A one-dimensional cluster A₄B with contact forces

The real line holds four bosons A of mass 3 and one particle B of mass 1. H = Σpᵢ²/2mᵢ + Σgᵢⱼδ(xᵢ − xⱼ) over ten pairs (ħ = 1), where g(AA) = −1 and g(AB) = −3. Is A₄B stable, and where is the bottom E of its spectrum?

Decimal bounds, including those on the margin of stability, are rounded outwards (lower ones down, upper ones up). Percentages come from the printed bounds.

A pair of reduced mass μ has the cusp exp(−κ|x|), with κ = −μg: κ(AA) = 1 × 3/2 = 3/2 and κ(AB) = 3 × 3/4 = 9/4. So A₂ is bound at −½ × 3/2 × 1 = −3/4 and AB is bound at −½ × 9/4 × 3 = −27/8.

Hall–Post: the internal kinetic energy is the sum of the pairs' relative ones with weights (mᵢ + mⱼ)/13, and each weight divides that pair's energy. That gives E ≥ −6 × (3/4)/(6/13) − 4 × (27/8)/(4/13) = −429/8 = −53.6250.

Barta: E is at least the least Hψ/ψ of any positive ψ. The product ψ of the ten cusps cancels every δ, and decays in each gap at the rate a = Σκ of the pairs spanning it. With vᵢ = −∂ᵢ ln ψ/mᵢ, the three orderings up to reflection have
ordering | a | v | Hψ/ψ = −Σ½mv² | probability
AAAAB | 27/4, 21/2, 45/4, 9 | −9/4, −5/4, −1/4, 3/4, 9 | −243/32 − 75/32 − 3/32 − 27/32 − 81/2 = −411/8 | 21/64
AAABA | 27/4, 21/2, 45/4, 27/4 | −9/4, −5/4, −1/4, 9/2, 9/4 | −243/32 − 75/32 − 3/32 − 81/8 − 243/32 = −111/4 | 7/16
AABAA | 27/4, 21/2, 21/2, 27/4 | −9/4, −5/4, 0, 5/4, 9/4 | −243/32 − 75/32 − 75/32 − 243/32 = −159/8 | 15/64
The least value, in AAAAB, proves E ≥ −411/8 = −51.3750. The probabilities go as 1/Πa, halved for AABAA with no separate mirror image, and averaging gives E ≤ −1077/32 ≤ −33.6562.

The v need not be a gradient. Squaring ∂ᵢ + mᵢvᵢ proves E ≥ −max Σ½mv² whenever the separation speeds of two neighbours, before and after their exchange, add up to at least −2g: 2 for AA and 6 for AB. The optimum rounds to this, with v reversed and negated in mirror images.
ordering | v | Σ½mv²
AAAAB | −2.1, −1.1, −0.1, 0.9, 7.23 | 35.79645
AAABA | −2.5, −1.5, −0.5, 3.61, 3.28 | 35.77865
AABAA | −2.89, −1.89, 0, 1.89, 2.89 | 35.7726
In AAAAB, for instance, AA has 2 × 1 = 2 and AB has 6.33 − 0.33 = 6 with AAABA. Hence E ≥ −35.79645.

For an upper bound, let the rate in a gap depend freely on the two groups that it separates: a = 7.8 for A–A₃B, 7.6 for B–A₄, 11.6 for A₂–A₂B and 11.6 for AB–A₃.
ordering | probability | v | Σ½mv² | contacts Σga
AAAAB | 0.4063 | −2.6, −19/15, 0, 4/3, 7.6 | 44.09 | −7.8 − 11.6 − 11.6 − 22.8 = −53.8
AAABA | 0.3958 | −2.6, −19/15, 0, 3.8, 2.6 | 29.91 | −7.8 − 11.6 − 34.8 − 23.4 = −77.6
AABAA | 0.1979 | −2.6, −19/15, 0, 19/15, 2.6 | 25.09 | −7.8 − 34.8 − 34.8 − 7.8 = −85.2
The unrounded entries give E ≤ −34.7180, and sums of 3, 8 and 24 such functions, with identical particles told apart and then symmetrized, give −34.8984, −34.9765 and −35.0129 (10 s).

Against E ≤ −35.0129, relative gaps are 53% for Hall–Post, 47% for Barta and 2.2% for the unrounded v, whose bound is −35.7862 (7 ms). Uncertified, the optimum's multipliers (and the trial state) give probability 0.481 (0.427) to AAAAB, 0.353 (0.385) to AAABA and 0.166 (0.188) to AABAA, while ⟨δ⟩ is 3.70 (3.84) for AA and 4.12 (3.92) for AB.

The same bound on the fragments gives thresholds of at least −20.6564 for A + A₃B, at least −10.8334 for A₂ + A₂B, −15/2 for B + A₄ and −51/8 for AB + A₃. So A₄B is stable, by at least 14.3565, or about 41% of |E|.